Stretching zero-point energy of AsCl₂

Consider the 2 bonds of AsCl₂, leaving out all other motion: 1 and 2 are As–Cl (2.185 Å, a = 1.49 Å⁻¹). With Δrᵢ a bond's extension and aᵢ its Morse parameter, let xᵢ = aᵢΔrᵢ ∈ ℝ, pᵢ = −i∂/∂xᵢ and yᵢ = 1 − exp(−xᵢ). Wilson's kinetic matrix and B3LYP/def2-TZVPP force constants, rounded and without couplings under 0.4%, give symmetric matrices g and f. In cm⁻¹, H = p·gp + y·fy, with

p·gp = 1.57(p₁² + p₂²) − 0.2p₁p₂,
y·fy = 25400(y₁² + y₂²) + 5900y₁y₂.

Bound its lowest eigenvalue E. All claims are about this model, not about experiment.

Bounds, including any figure marked "at least" or "at most", are rounded outwards (lower ones down, upper ones up); within lower bounds, ε and d·η/2 are rounded up, and the bonds' energies down, while the full N is shrunk slightly. The percentages below come from the printed numbers.

Uncoupled, each bond would be a Morse oscillator with energy √(gᵢᵢfᵢᵢ) − gᵢᵢ/4, in all 2·199.302 = 398.604. Since |2gᵢⱼpᵢpⱼ| ≤ ε(gᵢᵢpᵢ² + gⱼⱼpⱼ²) for ε = |gᵢⱼ|/√(gᵢᵢgⱼⱼ), and likewise for f, paying for the cross terms leaves the shares (0.936, 0.936) of the gᵢᵢ and (0.883, 0.883) of the fᵢᵢ. So E ≥ 2·181.17 = 362.34, and with one quantum in bond 1 the next level is at least 722.49.

Completing a square with any vector field F(x) gives p·gp ≥ div F − F·g⁻¹F. Take F = N(y − η) for a matrix N with diagonal d, so that div F = Σdᵢ(1 − yᵢ), and put η = f⁻¹d/2. What remains is a quadratic form, and

E ≥ tr N − d·η/2 whenever f − Nᵀg⁻¹N ⪰ 0.

For N = diag(193.6, 193.6) that matrix has the pivots 1430, 12.6, and E ≥ 387.2 − 0.67. The choice N = √(gf) makes the matrix vanish. Its trace is half the sum of the harmonic frequencies 387.3, 408.3, which before their rounding is at least 397.7705. It has d = (198.89, 198.89) and η = (0.00351, 0.00351), whose unrounded values give d·η/2 ≤ 0.6977. A rounded version that passes the test exactly is N = [198.88, 5.26; 5.26, 198.88], which gives 397.062.

From above, take the product of exp(−bᵢ(1 − mᵢ)xᵢ + bᵢyᵢ), with b = (127.2, 127.2) and means ⟨y⟩ = m = (0.00352, 0.00352). Its energy is 199.00 (kinetic) + 198.98 (variances) + 0.70 (m·fm). Ritz's method multiplies it by polynomials in y. Each distance below is to the best opposite bound, 397.075269 or 397.075276, relative to the anharmonic correction 0.6977.

method | bound | distance | time
N diagonal | ≥ 386.53 | 1510% | 30 ms
N full (4 entries) | ≥ 397.0728 | 0.35% | 2 ms
degree 0 (1 function) | ≤ 398.7 | 233% | 10 ms
degree 2 (6 functions) | ≤ 397.087 | 1.7% | 20 ms
degree 4 (15 functions) | ≤ 397.07539 | 0.017% | 10 ms
degree 6 (28 functions) | ≤ 397.075276 | 0.0010% | 10 ms

Temple's inequality, with the variance 0.001894 at degree 6 and the next level's bound 722.49, gives E ≥ 397.075269. That beats the full N. So 397.075269 ≤ E ≤ 397.075276 for AsCl₂, and the uncoupled value is too high by at least 1.5.

Relative to the diagonal, bonds 1 and 2 are coupled by −0.064 in g and 0.116 in f, and their y's have correlation −0.090 in the Ritz state. Ignoring it costs at most 11 from below (N diagonal) and at most 1.7 from above (a product).

Gaps and ratios use the printed bounds unless stated. Intermediate decimals and uncertified values are each rounded from full precision. The final lower bound is from Temple's inequality. The rounded N that is printed proves less.